Handy–Bessis bounds for the potential 10/r⁶ + 2r + 0.25r² (four dimensions, ℓ = 0)

A particle in four dimensions has H = ½p² + V(r), with V = 10/r⁶ + 2r + 0.25r² and ħ = m = 1. Its angular momentum is ℓ = 0. Bound the lowest level of this sector, E₀.

Bounds, including derived ones, are rounded outwards (lower ones down, upper ones up). Widths come from the printed numbers.

The reduced radial function u obeys −0.5u″ + Uu = Eu, with U = 10r⁻⁶ + 0.375r⁻² + 2r + 0.25r², and vanishes at the origin faster than any power. The lowest state has no node, so μₜ = ∫rᵗu dr are the moments of a positive measure. For a test function h, (H − E)h = R with
  R = −0.5h″ + (0.25r² + 2r + 0.375r⁻² + 10r⁻⁶ − E)h.
At E = E₀, ∫Ru dr = 0. Taking h = rᵗ for any integer t gives
  0.25μₜ₊₂ + 2μₜ₊₁ − Eμₜ − 0.125(2t + 1)(2t − 3)μₜ₋₂ + 10μₜ₋₆ = 0
With μ₀ = 1, in terms of E, μ₁, μ₋₁, μ₂, μ₋₂, μ₃, μ₋₃ and μ₋₄,
  μ₋₆ = (8E − 16μ₁ − 2μ₂ − 3μ₋₂)/80
  μ₋₇ = (−16 − 2μ₁ + 8Eμ₋₁ + 5μ₋₃)/80
  μ₋₅ = (8Eμ₁ − 3μ₋₁ − 16μ₂ − 2μ₃)/80
  μ₋₈ = (−2 − 16μ₋₁ + 8Eμ₋₂ + 21μ₋₄)/80

Their Hankel matrix must be positive, also when weighted by r. Where that fails, some h has R > 0, which the integral above forbids at E₀. At E = 5.6,
  h = r³ − 8r² + 21r − 19.3 + 6r⁻¹
  h″ = 6r − 16 + 12r⁻³
  R = 0.25r⁵ − 16.35r³ + 81.975r² − 157.325r + 125.08 − 25.725r⁻¹ − 7.2375r⁻² + 6.25r⁻³ − 80r⁻⁴ + 210r⁻⁵ − 193r⁻⁶ + 60r⁻⁷
R is positive for r > 0, with minimum 0.035 at r ≈ 1.63. As h > 0 too, the local energy E + R/h exceeds E, and E₀ > 5.6 (Barta).
At E = 6.7,
  h = r⁴ − 12.6r³ + 61.5r² − 145r + 170.87 − 97.9r⁻¹ + 22r⁻²
  h″ = 12r² − 75.6r + 123 − 195.8r⁻³ + 132r⁻⁴
  R = 0.25r⁶ − 1.15r⁵ − 16.525r⁴ + 171.17r³ − 664.9575r² + 1321.84r − 1373.5665 + 645.555r⁻¹ − 73.32375r⁻² − 64.8125r⁻³ + 557.25r⁻⁴ − 1450r⁻⁵ + 1708.7r⁻⁶ − 979r⁻⁷ + 220r⁻⁸
R is positive for r > 0, with minimum 0.039 at r ≈ 2.33. Here h changes sign at r ≈ 0.925 and 3.02. Kept only where h < 0, so that hR < 0, the test function is a trial state of energy below E, so E₀ < 6.7.
The table has the best bounds found as more moments are used, each with an exactly checked h. Diagonalization guides the search for E. The interval's width is relative to the first excitation energy in this sector, E₁ − E₀ ≈ 2.76.

moments | matrix size | E₀ | width | seconds
r⁻⁵ to r³ | 5 | ≥ 4.5 | — | 0.02
r⁻⁶ to r⁴ | 6 | ≥ 4.5 | — | 0.03
r⁻⁷ to r⁵ | 7 | ≥ 5.81 | — | 0.03
r⁻⁸ to r⁶ | 8 | [5.81, 6.60] | 0.29 | 0.04
r⁻⁹ to r⁷ | 9 | [6.23, 6.60] | 0.13 | 0.06
r⁻¹¹ to r⁹ | 11 | [6.293, 6.330] | 0.013 | 0.09
r⁻¹³ to r¹¹ | 13 | [6.3061, 6.3096] | 0.0013 | 0.1
r⁻¹⁵ to r¹³ | 15 | [6.30869, 6.30892] | 8.3×10⁻⁵ | 0.3
r⁻¹⁷ to r¹⁵ | 17 | [6.308838, 6.308867] | 1.1×10⁻⁵ | 0.3
r⁻²¹ to r¹⁹ | 21 | [6.30884869, 6.30884890] | 7.6×10⁻⁸ | 0.6

With moments from r⁻¹¹ to r⁹: without the matrix weighted by r, only E₀ ≥ 5.6 is found.

Let E* be the lowest level for ℓ = 1. With test functions h,
  R = −0.5h″ + (0.25r² + 2r + 1.875r⁻² + 10r⁻⁶ − E)h
  0.25μₜ₊₂ + 2μₜ₊₁ − Eμₜ − 0.125(2t + 3)(2t − 5)μₜ₋₂ + 10μₜ₋₆ = 0
  μ₋₆ = (8E − 16μ₁ − 2μ₂ − 15μ₋₂)/80
  μ₋₇ = (−16 − 2μ₁ + 8Eμ₋₁ − 7μ₋₃)/80
  μ₋₅ = (8Eμ₁ − 15μ₋₁ − 16μ₂ − 2μ₃)/80
At E = 6,
  h = r³ − 8r² + 21r − 19.1 + 6r⁻¹
  h″ = 6r − 16 + 12r⁻³
  R = 0.25r⁵ − 16.75r³ + 85.225r² − 163.825r + 119.6 + 3.375r⁻¹ − 35.8125r⁻² + 15.25r⁻³ − 80r⁻⁴ + 210r⁻⁵ − 191r⁻⁶ + 60r⁻⁷
R is positive for r > 0, with minimum 0.11 at r ≈ 1.70. Also h > 0, so E* > 6.
At E = 7.2,
  h = r⁴ − 13r³ + 65.6r² − 160r + 194.9 − 115.6r⁻¹ + 27r⁻²
  h″ = 12r² − 78r + 131.2 − 231.2r⁻³ + 162r⁻⁴
  R = 0.25r⁶ − 1.25r⁵ − 16.8r⁴ + 184.8r³ − 747.72r² + 1527.525r − 1570.33 + 586.32r⁻¹ + 181.0375r⁻² − 231.15r⁻³ + 625.625r⁻⁴ − 1600r⁻⁵ + 1949r⁻⁶ − 1156r⁻⁷ + 270r⁻⁸
R is positive for r > 0, with minimum 0.040 at r ≈ 2.55. Here h changes sign at r ≈ 0.953 and 3.18, so E* < 7.2.
Moments from r⁻²¹ to r¹⁹ put E* in [6.77897158, 6.77897189], and E* − E₀ in [0.47012268, 0.47012320].